A dilute three-dimensional Bose gas with two repulsive steps

Spinless bosons fill space, with ħ = mass = 1 and a pair potential v(r) that is 100 up to r = 0.2, 0.25 up to r = 1 and 0 beyond. We bound the ground-state energy per particle, e, in the thermodynamic limit, at the densities n = 0.00001, n = 10⁻⁷, n = 2×10⁻¹² and n = 10⁻¹⁸.

Bounds on e are rounded outwards (lower ones down, upper ones up), and the gaps between them come from the printed numbers. Each k² is rounded down.

Solve ∇²f = vf outwards, with sinh(κr)/r and cosh(κr)/r, κ = √v: κ = 10 gives f′/f = 5.373 at r = 0.2 and κ = 0.5 gives f′/f = 0.1892 at r = 1. Matching 1 − a/r gives the scattering length a = 0.1892/1.1892 = 0.1591. Energies marked * are in units of the dilute limit, 2πna. The mean field would give e* ≤ 2.196.

Dyson's lemma. If −∇²f + vf = k²f has f > 0 and f′ ≥ 0 up to R, then integrating along rays in the other particles' Voronoi cells gives H ≥ k²X/2, where X counts the particles with a neighbour within R. The others form a packing, so their share is at most √2/(nR³) (Hales), and e ≥ k²(1 − share)/2.

From above, take such an f with f′(b) just above 0, scaled to 1 from b on. Its product over pairs has e = (n/2)∫g(v − ½∇²ln f) (Jackson–Feenberg). The bracket is nonnegative, and as f ≤ 1 the pair distribution obeys g ≤ f²/(1 − h)², with h = n∫(1 − f²). So e ≤ e₂/(1 − h)², where e₂ = (n/2)∫(f′² + vf²).

Quantity | n = 0.00001 | n = 10⁻⁷ | n = 2×10⁻¹² | n = 10⁻¹⁸
na³ | 4.03×10⁻⁸ | 4.03×10⁻¹⁰ | 8.05×10⁻¹⁵ | 4.03×10⁻²¹
R | 66 | 310 | 12000 | 1.5×10⁶
k² | 0.00000166 | 1.6×10⁻⁸ | 2.76×10⁻¹³ | 1.41×10⁻¹⁹
packed share | 0.492 | 0.475 | 0.409 | 0.419
e* ≥ | 0.0421 | 0.0420 | 0.0407 | 0.0409
b | 20 | 100 | 4000 | 500000
h | 0.00161 | 0.000401 | 0.0000128 | 1.00×10⁻⁷
e₂* | 1.0096 | 1.0019 | 1.0000 | 1.0000
e* ≤ | 1.0129 | 1.0028 | 1.0001 | 1.0001

Cells (Lieb–Yngvason). In Neumann cells of side ℓ, keep a share η of the kinetic energy, with gap Δ = ηπ²/(2ℓ²), and turn the rest into UX, with U = (1 − η)k²/2. In the constant state |0⟩ of p particles, let q be the chance that a pair is within R, and q₀ ≤ 1 its value without walls. Then ⟨X⟩ ≥ x = p(q/q₀)(1 − (1 − q₀)^(p−1)), and counting pairs gives ⟨X²⟩/⟨X⟩ ≤ w = min(p, p(p − 1)q[2 + (p − 2)(4q₀ + (p − 3)q)]/x). Since X ≥ X|0⟩⟨0|X/⟨X⟩, the cell's energy Eₚ is at least the smaller root of E² − (Δ + Uw)E + ΔUx, and E₁ = 0. If Eₚ ≥ μp − c up to a p at which Eₚ ≥ μp, superadditivity extends that to all p, and e ≥ μ − c/(nℓ³). The tables show a few p, and their x, w and Eₚ* use unrounded inputs.

n = 0.00001: ℓ = 73, R = 19, k² = 0.0000706 and η = 0.28 give Δ* = 25.9, U* = 2.54 and q = 0.05409. Take μ* = 0.5742.
p | 2 | 3 | 10 | 16
x | 0.1082 | 0.3125 | 3.652 | 8.011
w | 2.000 | 2.383 | 9.853 | 16.00
Eₚ* | 0.2317 | 0.6577 | 5.268 | 9.201
Eₚ* − μ*p | −0.9167 | −1.0649 | −0.474 | 0.0138
The worst of all p ≤ 16 is p = 3, so e* ≥ 0.5742 − 1.0649/3.89017, which certifies 0.300.

n = 10⁻⁷: ℓ = 410, R = 73, k² = 0.00000123 and η = 0.19 give Δ* = 55.8, U* = 4.98 and q = 0.01919. Take μ* = 0.84629.
p | 2 | 3 | 7 | 13 | 19
x | 0.03838 | 0.1138 | 0.7597 | 2.633 | 5.396
w | 2.000 | 2.120 | 3.030 | 5.856 | 10.73
Eₚ* | 0.16266 | 0.48017 | 3.1166 | 9.7303 | 16.100
Eₚ* − μ*p | −1.52992 | −2.0587 | −2.80743 | −1.27147 | 0.02049
The worst of all p ≤ 19 is p = 7, so e* ≥ 0.84629 − 2.80743/6.8921, which certifies 0.438.

n = 2×10⁻¹²: ℓ = 24000, R = 2100, k² = 5.15×10⁻¹¹ and η = 0.083 give Δ* = 356, U* = 11.8 and q = 0.002538. Take μ* = 1.395.
p | 2 | 13 | 27 | 60 | 92
x | 0.005076 | 0.3899 | 1.721 | 8.291 | 18.78
w | 2.000 | 2.440 | 3.939 | 11.97 | 26.41
Eₚ* | 0.05623 | 4.308 | 18.85 | 84.42 | 153.4
Eₚ* − μ*p | −2.73377 | −13.827 | −18.815 | 0.72 | 25.06
The worst of all p ≤ 92 is p = 27, so e* ≥ 1.395 − 18.815/27.648, which certifies 0.714.

n = 10⁻¹⁸: ℓ = 5.5×10⁶, R = 170000, k² = 9.71×10⁻¹⁷ and η = 0.025 give Δ* = 4080, U* = 47.4 and q = 0.0001194. Take μ* = 1.791.
p | 2 | 83 | 166 | 422 | 677
x | 0.0002389 | 0.8088 | 3.238 | 20.68 | 52.44
w | 2.000 | 2.828 | 5.328 | 23.83 | 59.07
Eₚ* | 0.01105 | 37.42 | 149.6 | 934.7 | 2138
Eₚ* − μ*p | −3.57095 | −111.233 | −147.706 | 178.898 | 925.493
The worst of all p ≤ 677 is p = 166, so e* ≥ 1.791 − 147.706/166.375, which certifies 0.903.

Result | n = 0.00001 | n = 10⁻⁷ | n = 2×10⁻¹² | n = 10⁻¹⁸
e* ≥, cells reoptimized for Temple's Ux(Δ − Uw)/(Δ − Ux) | 0.262 | 0.391 | 0.710 | 0.902
best gap/upper bound | 70% | 56% | 29% | 9.7%